Cluster expansion of a lattice gas on the rock-salt lattice: how to share the energy among clusters

The infinite rock-salt lattice consists of the integer points (x, y, z), of type A where x + y + z is even and B where it is odd, with metric R² = x² + y² + z². Each site has an occupation n = 0 or 1, and H = Σ V nᵢnⱼ + Σ W nᵢnⱼnₖ − Σ μ nᵢ, counting each pair once, with couplings labelled by symmetry class. W acts on every image of the right triangle (0,0,0), (1,0,0), (0,1,0) (6 per site).

class | R² | example | pairs per site
1 | 1 | (0,0,0) to (1,0,0), A–B | 3

Bound the ground-state energy per site, E₀, for (V₁, W, μ) = (3, −1, 4), (4, 1, 27) and (3, 1, 27).

With spatial averages θ = ⟨n⟩, P = ⟨nᵢnⱼ⟩ and T = ⟨nᵢnⱼnₖ⟩, the energy per site is E = 3V₁P₁ + 6WT − (1/2)μθ_A − (1/2)μθ_B. If a cluster's energy ε averages to E over its symmetry images, then E₀ ≥ min ε. Equal shares divide each coefficient by the number of such terms in the cluster. Optimized shares, from a linear program, move weight between terms that are congruent under the lattice's symmetries. Consistent marginals also allow differences of congruent products that are not in H, which average to zero too. Every bound is checked exactly on all states. The clusters need not be nested, and a site's letter also stands for its value.

sites | cluster | terms in θ_A, θ_B, P₁, T | states up to symmetry
8 | a (0,0,0), b (1,0,0), c (0,1,0), d (1,1,0), e (0,0,1), f (1,0,1), g (0,1,1), k (1,1,1) | 4, 4, 12, 12 | 35
9 | a (0,0,0), b (1,0,0), c (2,0,0), d (0,1,0), e (1,1,0), f (2,1,0), g (0,2,0), k (1,2,0), l (2,2,0) | 5, 4, 12, 8 | 102
10 | a (0,0,0), b (1,0,0), c (2,0,0), d (0,1,0), e (1,1,0), f (2,1,0), g (0,2,0), k (1,2,0), l (2,2,0), m (1,1,1) | 5, 5, 13, 12 | 204
12 | a (0,0,0), b (1,0,0), c (2,0,0), d (0,1,0), e (1,1,0), f (2,1,0), g (0,0,1), k (1,0,1), l (2,0,1), m (0,1,1), o (1,1,1), p (2,1,1) | 6, 6, 20, 22 | 720

The 8-site cluster can be checked by hand. The table below lists its states up to symmetry, with their sums of the terms in θ_A, θ_B, P₁, T, and their energies.
For (3, −1, 4), equal shares for (θ_A, θ_B, P₁, T) are (−1/2, −1/2, 3/4, −1/2), which gives ε₁ ≥ −2.
For (4, 1, 27), equal shares are (−27/8, −27/8, 1, 1/2), which gives ε₂ ≥ −111/8.
For (3, 1, 27), equal shares are (−27/8, −27/8, 3/4, 1/2), which gives ε₃ ≥ −59/4.

abcdefgk | sums of its terms | 4ε₁ | 8ε₂ | 8ε₃
00000000 | 0, 0, 0, 0 | 0 | 0 | 0
00000001 | 0, 1, 0, 0 | −2 | −27 | −27
00000010 | 1, 0, 0, 0 | −2 | −27 | −27
00000011 | 1, 1, 1, 0 | −1 | −46 | −48
00000110 | 2, 0, 0, 0 | −4 | −54 | −54
00000111 | 2, 1, 2, 0 | 0 | −65 | −69
00001001 | 0, 2, 0, 0 | −4 | −54 | −54
00001011 | 1, 2, 2, 1 | −2 | −61 | −65
00001111 | 2, 2, 4, 2 | 0 | −68 | −76
00010110 | 3, 0, 0, 0 | −6 | −81 | −81
00010111 | 3, 1, 3, 0 | 1 | −84 | −90
00011000 | 1, 1, 0, 0 | −4 | −54 | −54
00011001 | 1, 2, 1, 0 | −3 | −73 | −75
00011010 | 2, 1, 1, 0 | −3 | −73 | −75
00011011 | 2, 2, 3, 1 | −1 | −80 | −86
00011110 | 3, 1, 2, 0 | −2 | −92 | −96
00011111 | 3, 2, 5, 2 | 1 | −87 | −97
00101001 | 0, 3, 0, 0 | −6 | −81 | −81
00101011 | 1, 3, 3, 3 | −5 | −72 | −78
00101101 | 1, 3, 2, 1 | −4 | −88 | −92
00101111 | 2, 3, 5, 4 | −3 | −79 | −89
00111100 | 2, 2, 2, 0 | −2 | −92 | −96
00111101 | 2, 3, 4, 2 | −2 | −95 | −103
00111110 | 3, 2, 4, 1 | 0 | −99 | −107
00111111 | 3, 3, 7, 5 | −1 | −86 | −100
01101001 | 0, 4, 0, 0 | −8 | −108 | −108
01101011 | 1, 4, 3, 3 | −7 | −99 | −105
01101111 | 2, 4, 6, 6 | −6 | −90 | −102
01111110 | 3, 3, 6, 3 | 0 | −102 | −114
01111111 | 3, 4, 9, 9 | −5 | −81 | −99
10010110 | 4, 0, 0, 0 | −8 | −108 | −108
10010111 | 4, 1, 3, 0 | −1 | −111 | −117
10011111 | 4, 2, 6, 2 | 2 | −106 | −118
10111111 | 4, 3, 9, 6 | 1 | −93 | −111
11111111 | 4, 4, 12, 12 | −4 | −72 | −96

For (3, −1, 4), take vacancies on type A and particles on type B. Its moments (θ_A, θ_B, P₁, T) are (0, 1, 0, 0), so E₀ ≤ −2. The table gives a lowest state of each cluster under equal shares, and its lower bounds. Gaps, in brackets, are relative to the ordering energy (a uniformly random configuration’s energy minus this one’s), −1/2 + 2 = 3/2. Consistent marginals gain nothing over optimized shares on these clusters. An entry “same” repeats the bound to its left.

sites | lowest state | equal | optimized
8 | 01101001 | −2 | same
9 | 010111010 | −12/5 (27%) | −2
10 | 0101110101 | −191/65 (63%) | −2
12 | 010101101010 | −2 | same

So E₀ = −2. On 9 sites equal shares pick 010111010, which, averaged over the cluster's symmetries, gives ⟨be⟩ = 1 but ⟨ab⟩ = 0, although these are congruent.

For (4, 1, 27), take vacancies only at (1,0,0), (0,1,0), (0,0,1), with periods (2,0,0), (0,2,0), (0,0,2) (8-site cell, space group Pm-3m). Its moments are (1, 1/4, 1/4, 0), so E₀ ≤ −111/8. Gaps, in brackets, are relative to the ordering energy, −39/4 + 111/8 = 33/8. Consistent marginals gain nothing over optimized shares on these clusters.

sites | lowest state | equal | optimized
8 | 10010111 | −111/8 | same
9 | 101111101 | −57/4 (9.1%) | same
10 | 1010101011 | −993/65 (34%) | −14 (3.0%)
12 | 101010111101 | −72/5 (13%) | −111/8

So E₀ = −111/8. On 10 sites equal shares pick 1010101011, which gives ⟨b⟩ = 0 but ⟨m⟩ = 1.

For (3, 1, 27), take vacancies only at (0,0,1), with periods (1,0,1), (1,0,−1), (0,2,0) (4-site cell, space group P4/mmm). Its moments are (1, 1/2, 1/2, 1/6), so E₀ ≤ −59/4. Gaps, in brackets, are relative to the ordering energy, −21/2 + 59/4 = 17/4. Consistent marginals gain nothing over optimized shares on these clusters.

sites | lowest state | equal | optimized
8 | 10011111 | −59/4 | same
9 | 101111101 | −63/4 (24%) | same
10 | 1111011111 | −2179/130 (47%) | −15 (5.9%)
12 | 101111111101 | −1761/110 (30%) | −59/4

So E₀ = −59/4. On 10 sites equal shares pick 1111011111, which gives ⟨be⟩ = 0 but ⟨ab⟩ = 1.

The linear programs for the two largest clusters took 0.09 s on 10 sites and 0.3 s on 12 sites.